Temple and Schur bounds for Cr₅Gd as a square bipyramid

Sites 1, 2, 3, 4, 6 are Cr³⁺ (s = 3/2); site 5 is Gd³⁺ (s = 7/2). H = Σ J Sᵢ·Sⱼ over 12 bonds (model values, cm⁻¹):
J = 20 on 1–6, 3–6, 4–6
J = 18 on 2–6
J = 4 on 1–2, 1–4, 2–3, 3–4
J = 2 on 1–5, 2–5, 3–5, 4–5
Bound E(S), the lowest energy of total spin S, and find the ground state's spin.

Bounds are rounded outwards (lower ones down, upper ones up), and the squared elements w and the terms of Schur's sum are rounded up. Errors and differences come from the printed numbers.

With S(…) summing spins, H is H₀ = 4 S(1,3)·S(2,4) + 20 S(1,2,3,4)·S₆ + 2 S(1,2,3,4,6)·S₅ plus V = −2 S₂·S₆ − 2 S₅·S₆. If S(1,3), S(2,4), S(1,2,3,4) and S(1,2,3,4,6) have spins a, b, c and d, H₀ has Kambe's levels ε = −2 a(a+1) − 2 b(b+1) − 8 c(c+1) + 9 d(d+1) + S(S+1) − 53.25. Piece by piece,
  −2 S₂·S₆ ≥ −2×(3/2)×(3/2) = −4.5
  −2 S₅·S₆ ≥ −2×(7/2)×(3/2) = −10.5
So V ≥ −4.5 − 10.5 = −15.

By Weyl, a sector's nth level is at least its nth ε − 15; ρ is this bound for n = 2. Its first Kambe state has ⟨H⟩ = η ≥ E, where each bond of V adds J × projection factors × the dot product of the groups it joins. V's squared elements w to other states follow from 6j symbols, and only nonzero ones are listed. Temple gives E ≥ η − Σw/(ρ − η) if η < ρ. The Schur complement gives E ≥ L if L < ρ and Σ w/(ε − 15 − L) ≤ η − L.

S = 1, 86 multiplets: (a, b, c, d) = (3, 3, 6, 9/2) at ε = −212.5, (3, 3, 5, 7/2) at −197.5, (2, 3, 5, 7/2) at −185.5, (3, 2, 5, 7/2) at −185.5, …
  η = −212.5 − 2×(1/4)×(−21/2) − 2×(−3/11)×(−77/4) = −217.75, and ρ = −212.5.
  To (3, 3, 5, 9/2) at −116.5: w = 2²×351/704 < 1.995
  To (3, 2, 5, 9/2) at −104.5: w = 2²×351/352 < 3.989
  Temple: E ≥ −217.75 − 5.984/5.25 ≥ −218.8899.
  Schur: L = −217.8137 works, as 1.995/86.3137 + 3.989/98.3137 ≤ 0.02312 + 0.04058 = 0.0637 ≤ 0.0637.

S = 2, 130 multiplets: (a, b, c, d) = (3, 3, 6, 9/2) at ε = −208.5, (3, 3, 5, 7/2) at −193.5, (2, 3, 5, 7/2) at −181.5, (3, 2, 5, 7/2) at −181.5, …
  η = −208.5 − 2×(1/4)×(−21/2) − 2×(−3/11)×(−69/4) = −9357/44, between −212.659091 and −212.65909, and ρ = −208.5.
  To (3, 3, 5, 9/2) at −112.5: w = 2²×351/704 < 1.9944
  To (3, 3, 6, 11/2) at −109.5: w = 2²×294/121 < 9.7191
  To (3, 2, 5, 9/2) at −100.5: w = 2²×351/352 < 3.9887
  Temple: E ≥ −212.659091 − 15.7022/4.15909 ≥ −216.4345.
  Schur: L = −212.8335 works, as 1.9944/85.3335 + 9.7191/88.3335 + 3.9887/97.3335 ≤ 0.023372 + 0.110028 + 0.04098 = 0.17438 ≤ 0.174409.

S = 0, 30 multiplets: (a, b, c, d) = (3, 3, 5, 7/2) at ε = −199.5, (2, 3, 5, 7/2) at −187.5, (3, 2, 5, 7/2) at −187.5, (3, 3, 4, 7/2) at −119.5, …
  η = −199.5 − 2×(1/4)×(−9) − 2×(−1/3)×(−63/4) = −205.5, and ρ = −202.5.
  To (3, 2, 5, 7/2) at −187.5: w = 2²×81/200 = 1.62
  To (3, 3, 4, 7/2) at −119.5: w = 2²×7/8 = 3.5
  To (3, 2, 4, 7/2) at −107.5: w = 2²×77/100 = 3.08
  Temple: E ≥ −205.5 − 8.2/3 ≥ −208.2334.
  Schur: L = −206.0431 works, as 1.62/3.5431 + 3.5/71.5431 + 3.08/83.5431 ≤ 0.45723 + 0.04893 + 0.03687 = 0.54303 ≤ 0.5431.

S = 3, 154 multiplets: (a, b, c, d) = (3, 3, 6, 9/2) at ε = −202.5, (3, 3, 5, 7/2) at −187.5, (2, 3, 5, 7/2) at −175.5, (3, 2, 5, 7/2) at −175.5, …
  η = −202.5 − 2×(1/4)×(−21/2) − 2×(−3/11)×(−57/4) = −9021/44, between −205.022728 and −205.022727, and ρ = −202.5.
  To (3, 3, 5, 9/2) at −106.5: w = 2²×351/704 < 1.9944
  To (3, 3, 6, 11/2) at −103.5: w = 2²×1365/242 < 22.562
  To (3, 2, 5, 9/2) at −94.5: w = 2²×351/352 < 3.9887
  Temple: E ≥ −205.022728 − 28.5451/2.522727 ≥ −216.3380.
  Schur: L = −205.348 works, as 1.9944/83.848 + 22.562/86.848 + 3.9887/95.848 ≤ 0.023786 + 0.259788 + 0.041615 = 0.325189 ≤ 0.325272.

Diagonalization certifies −217.804999 ≤ E(1) ≤ −217.804998. Errors from that upper end, relative to η − E ≈ −217.75 + 217.804998 = 0.054998, with Schur and Ritz keeping the lowest Kambe states exactly:
  Weyl: ≥ −227.5 (17628%)
  Temple: ≥ −218.8899 (1973%)
  1 state: ≥ −217.8137 (16%), ≤ −217.75 (100%)
  2 states: ≥ −217.8138 (16%), ≤ −217.7500 (100%)
  4 to 9 states: ≥ −217.8140 (16%), ≤ −217.7500 (100%)
  19 states: ≥ −217.805003 (<0.01%), ≤ −217.804960 (0.069%)
Schur's bound holds at every size, but need not rise with it.
With the true second level, about −203.12, in place of ρ, Temple's formula would give −217.75 − 5.984/14.63 ≈ −218.1590, an error of 644%.

For other spins Weyl gives E(4) ≥ −209.5 from (3, 3, 6, 9/2), E(5) ≥ −199.5 from (3, 3, 6, 9/2), E(6) ≥ −187.5 from (3, 3, 6, 9/2), and no less for the rest. So S = 1 is lowest, by between −212.8335 + 217.804998 = 4.971498 and −212.65909 + 217.804999 = 5.145909 cm⁻¹.